Onsager's bound for 56 line charges in a round harmonic trap

56 classical line charges (or point vortices) move in a plane: 25 of kind A (charge q = 2, stiffness s = 1), 4 of kind B (charge q = 1, stiffness s = 2), 12 of kind C (charge q = 1, stiffness s = 4) and 15 of kind D (charge q = 2, stiffness s = 6). A pair at distance r has the energy −qq′ ln r, and the trap gives each particle qsρ²/2, where ρ is its distance from the centre. Enclose the lowest energy E₀.

Bounds are rounded outwards (lower ones down, upper ones up). Percentage gaps come from the printed bounds.

Onsager's idea is to smear each charge over a disc of radius a. By Newton's theorem that can only lower the repulsions, and it adds the self-energy q²(1/8 − ½ ln a). The result is a charged fluid, whose energy is convex in its density, so it can't lie below the fluid's equilibrium.

The fluid. A layer that encloses the charge y balances at ρ² = y/s, and adds (y/2)(1 − ln(y/s)) per unit charge, whose integral is y²(3/8 − ¼ ln(y/s)). Stiffer kinds lie inside, with empty gaps between them.
kind | y | ρ | energy
D | 0 to 30 | 0 to 2.236 | −24.624
C | 30 to 42 | 2.739 to 3.24 | −259.603
B | 42 to 46 | 4.583 to 4.796 | −184.042
A | 46 to 96 | 6.782 to 9.798 | −5828.407
The total is −6296.676.

Smearing also raises a particle's trap energy by (1/4)qsa². The two costs are least at a² = q/s, when the disc has the fluid's density, and then total q²(3/8 − ½ ln a). The table uses the unrounded a.
kind | a | cost each | cost in all
A | 1.4142 | 0.80685 | 20.171
B | 0.7071 | 0.54829 | 2.193
C | 0.5 | 0.72157 | 8.659
D | 0.5774 | 2.59861 | 38.979
Subtracting 70.002 gives E₀ ≥ −6366.68.

The best of 300 numerical descents gives −6366.68 ≤ E₀ ≤ −6360.29. Its particles lie at these ρ:
kind | fluid | crystal | 2a | median distance to the nearest particle of any kind
A | 6.78–9.80 | 12 at 7.72–8.16, 13 at 8.48–8.84 | 2.83 | 2.23
B | 4.58–4.80 | 4 at 4.65–4.66 | 1.41 | 2.03
C | 2.74–3.24 | 12 at 2.96–3.00 | 1.00 | 1.35
D | 0.00–2.24 | 4 at 0.71–0.72, 11 at 1.64–1.80 | 1.15 | 0.96

Overlapping discs account for 8.6% of the gap (uncertified, from unrounded values): 25 AA pairs within 2.83, the closest at 2.16 (7.3%) and 23 DD pairs within 1.15, the closest at 0.95 (1.3%). The rest is the smeared crystal's energy above the fluid's. Relative to Σq² = 176, the gap is 3.6%. Other shapes, each at its best size, do no better:
smearing | lower bound | gap
hollow rings | −6375.2 | 8.5%
Gaussian clouds | −6370.08 | 5.6%
discs of one radius, 0.784 | −6384.1 | 14%